Ground-state bootstrap of a triangle of double wells

On the whole of ℝ³, with ħ = 1, H = ½(p_x² + p_y² + p_z²) + V and
  V = −(x² + y² + z²) + 0.5(x⁴ + y⁴ + z⁴) + 0.25[(x − z)⁴ + (y − z)⁴] − xy.
Bound the ground energy E₀ on both sides.

Bounds, including derived ones, are rounded outwards (lower ones down, upper ones up). Widths, growth factors and percentages come from the printed numbers, and keep two significant digits.

Expanded, V = 0.75x⁴ − x³z + 1.5x²z² − xz³ + 0.75y⁴ − y³z + 1.5y²z² − yz³ + z⁴ − x² − xy − y² − z². The ground state is invariant under (x, y, z) → (−x, −y, −z) and (x, y) → (y, x). The partial derivatives of V are
  V_x = 3x³ − 3x²z + 3xz² − z³ − 2x − y
  V_y = 3y³ − 3y²z + 3yz² − z³ − x − 2y
  V_z = −x³ + 3x²z − 3xz² − y³ + 3y²z − 3yz² + 4z³ − 2z
Stationarity, ⟨[H, O]⟩ = 0, gives
  O = xp_x: ⟨p_x²⟩ = 3⟨x⁴⟩ − 3⟨x³z⟩ + 3⟨x²z²⟩ − ⟨xz³⟩ − 2⟨x²⟩ − ⟨xy⟩
  O = zp_z: ⟨p_z²⟩ = −⟨x³z⟩ + 3⟨x²z²⟩ − 3⟨xz³⟩ − ⟨y³z⟩ + 3⟨y²z²⟩ − 3⟨yz³⟩ + 4⟨z⁴⟩ − 2⟨z²⟩
  O = xp_z − zp_x: −⟨x⁴⟩ − ⟨xy³⟩ + 3⟨xy²z⟩ − 3⟨xyz²⟩ + ⟨xz³⟩ + ⟨z⁴⟩ + ⟨yz⟩ = 0
  O = yp_z − zp_y: −⟨x³y⟩ + 3⟨x²yz⟩ − 3⟨xyz²⟩ − ⟨y⁴⟩ + ⟨yz³⟩ + ⟨z⁴⟩ + ⟨xz⟩ = 0
So E₀ = ⟨ε⟩, with ε = 2.25x⁴ − 3x³z + 4.5x²z² − 3xz³ + 2.25y⁴ − 3y³z + 4.5y²z² − 3yz³ + 3z⁴ − 2x² − 2xy − 2y² − 2z².

Every state has ⟨O†O⟩ ≥ 0, and the ground state also has ⟨O†[H, O]⟩ ≥ 0, as O cannot lower its energy. For O = ∂_x + W, with a polynomial W, these are ⟨P⟩ ≥ 0 and ⟨N⟩ ≥ 0, where
  P = xV_x + W² − W_x, N = ½V_xx − 2WV_x + 0.5|∇W|², and likewise in the other variables.

From below:
  O = ∂_x + 1.2x − 0.6y − 0.6z: P₁ = 3x⁴ − 3x³z + 3x²z² − xz³ − 0.56x² − 2.44xy − 1.44xz + 0.36y² + 0.72yz + 0.36z² − 1.2
  O = ∂_y − 0.6x + 1.2y − 0.6z: P₂ = 3y⁴ − 3y³z + 3y²z² − yz³ + 0.36x² − 2.44xy + 0.72xz − 0.56y² − 1.44yz + 0.36z² − 1.2
  O = ∂_z − 0.6x − 0.6y + 1.7z: P₃ = −x³z + 3x²z² − 3xz³ − y³z + 3y²z² − 3yz³ + 4z⁴ + 0.36x² + 0.72xy − 2.04xz + 0.36y² − 2.04yz + 0.89z² − 1.7
  ε − 0.5P₁ − 0.5P₂ − 0.5P₃ = 0.75x⁴ − x³z + 1.5x²z² − xz³ + 0.75y⁴ − y³z + 1.5y²z² − yz³ + z⁴ − 2.08x² + 0.08xy + 1.38xz − 2.08y² + 1.38yz − 2.805z² + 2.05
This equals −1 + Σ vᵀGv, where the positive pivots of G's Gaussian elimination show that it is a sum of squares:
  v = (z², yz, y², xz, x², 1), G = [1, −0.5, 0.49, −0.5, 0.49, −1.431; −0.5, 0.52, −0.5, 0, 0, 0.723; 0.49, −0.5, 0.75, 0, 0, −1.0615; −0.5, 0, 0, 0.52, −0.5, 0.723; 0.49, 0, 0, −0.5, 0.75, −1.0615; −1.431, 0.723, −1.0615, 0.723, −1.0615, 3.05], pivots ≈ 1.0, 0.27, 0.27, 0.038, 0.27, 0.036
  v = (z, y, x), G = [0.057, −0.033, −0.033; −0.033, 0.043, 0.04; −0.033, 0.04, 0.043], pivots ≈ 0.057, 0.024, 0.0056
Hence E₀ ≥ −1.

From above:
  O = ∂_x + 1.9x − 0.339y − 0.115z: N₄ = −11.4x⁴ + 2.034x³y + 12.09x³z − 2.034x²yz − 12.09x²z² + 2.034xyz² + 4.49xz³ − 0.678yz³ − 0.23z⁴ + 12.1x² + 2.444xy − 3.46xz − 0.678y² − 0.23yz + 1.5z² + 0.869073
  O = ∂_y − 0.339x + 1.9y − 0.115z: N₅ = 2.034xy³ − 2.034xy²z + 2.034xyz² − 0.678xz³ − 11.4y⁴ + 12.09y³z − 12.09y²z² + 4.49yz³ − 0.23z⁴ − 0.678x² + 2.444xy − 0.23xz + 12.1y² − 3.46yz + 1.5z² + 0.869073
  O = ∂_z − 0.115x − 0.115y + 2.5z: N₆ = −0.23x⁴ − 0.23x³y + 5.69x³z + 0.69x²yz − 15.69x²z² − 0.23xy³ + 0.69xy²z − 1.38xyz² + 15.92xz³ − 0.23y⁴ + 5.69y³z − 15.69y²z² + 15.92yz³ − 20z⁴ + 1.5x² − 3.46xz + 1.5y² − 3.46yz + 16z² + 2.138225
  −ε − 0.26N₄ − 0.26N₅ − 0.2N₆ = 0.76x⁴ − 0.48284x³y − 1.2814x³z + 0.39084x²yz + 1.7814x²z² − 0.48284xy³ + 0.39084xy²z − 0.78168xyz² − 1.17512xz³ + 0.76y⁴ − 1.2814y³z + 1.7814y²z² − 1.17512yz³ + 1.1196z⁴ − 1.26972x² + 0.72912xy + 1.6514xz − 1.26972y² + 1.6514yz − 1.98z² − 0.87956296
This equals −2.5 + vᵀGv:
  v = (z², yz, y², xz, xy, x², 1), G = [1.1196, −0.58756, 0.33, −0.58756, −0.2, 0.33, −0.99; −0.58756, 1.1214, −0.6407, −0.19084, 0.2, 0, 0.8257; 0.33, −0.6407, 0.76, −0.00458, −0.24142, −0.14, −0.63486; −0.58756, −0.19084, −0.00458, 1.1214, 0.19542, −0.6407, 0.8257; −0.2, 0.2, −0.24142, 0.19542, 0.28, −0.24142, 0.36456; 0.33, 0, −0.14, −0.6407, −0.24142, 0.76, −0.63486; −0.99, 0.8257, −0.63486, 0.8257, 0.36456, −0.63486, 1.62043704], pivots ≈ 1.1, 0.81, 0.39, 0.47, 0.17, 0.092, 0.047
Hence E₀ ≤ 2.5.

Give weight 1 to x, y and z and weight 2 to each momentum. Both conditions, for all O up to a total weight, and stationarity, for products of two such O, form a semidefinite program in the moments. Its least and greatest ⟨H⟩ bound E₀, and its duals are checked exactly. The width between the bounds is relative to the zero-point energy, E₀ − min V ≈ 3.33.

constraints | free moments | lower | upper | width | seconds
⟨V⟩ with position moments only | 13 | −2.7489 | none | — | 0.03
weight 2, without ⟨O†[H, O]⟩ ≥ 0 | 12 | −0.79 | none | — | 0.04
weight 2 (13 operators) | 12 | −0.79 | 1.65 | 0.73 | 0.08
weight 3 (32 operators) | 32 | 0.509 | 0.96 | 0.14 | 0.2
weight 4 (71 operators) | 65 | 0.5759 | 0.663 | 0.026 | 1
weight 5 (140 operators) | 129 | 0.578624 | 0.5867 | 0.0024 | 11
weight 6 (259 operators) | 225 | 0.5786807 | 0.578702 | 6.4×10⁻⁶ | 99

Trial states give E₀ ≤ 0.77 (Hartree product) and E₀ ≤ 0.5786833 (24 oscillator states a variable). The bootstrap's upper bound passes the first at weight 4.

With constraints left out at weight 4, each bound's distance from the opposite end of the best interval, [0.5786807, 0.5786833], grows by the factor in brackets:

restriction | lower | upper
no product of two momenta | 0.564 (×5.3) | 0.675 (×1.1)
⟨O†O⟩ only without momenta | 0.13 (×160) | 0.84 (×3.1)
⟨O†[H, O]⟩ ≥ 0 only to weight 3, stationarity kept | 0.509 (×25) | 0.96 (×4.5)
⟨O†O⟩ only to weight 3 | 0.518 (×22) | 0.74 (×1.9)
no O of weight 4 acts on x or y | 0.518 (×22) | 0.93 (×4.2)

The same constraints bound other means. The further columns are uncertified.

mean of | certified at weight 4 | a loose optimum at weight 2, without ⟨O†[H, O]⟩ ≥ 0 | Hartree product state
x² | [0.76, 0.94] | 1.34 | 0.97
z² | [0.61, 0.74] | 0.90 | 0.77
xy | [0.50, 0.71] | 1.06 | 0.73
yz | [0.45, 0.62] | 0.85 | 0.63
x⁴ | [1.23, 1.60] | 1.80 | 1.66
p_x² | [0.82, 1.01] | 0.60 | 1.09

The covariance of x and y is in [0.50, 0.71], so they are correlated. O = x + y + 0.78z − 0.02x³ − 0.09x²y − 0.16x²z − 0.09xy² − 0.02y³ − 0.16y²z has zero mean, ⟨O[H, O]⟩ ≤ 0.716 and ⟨O²⟩ ≥ 2.7008, so E₁ − E₀ ≤ 0.266 (diagonalization gives 0.195). A Gaussian with variances 0.22, 0.22 and 0.22, centred at (0.87, 0.87, 0.75), gives E₀ ≤ 0.841, above the best upper bound by 7.9% of the zero-point energy.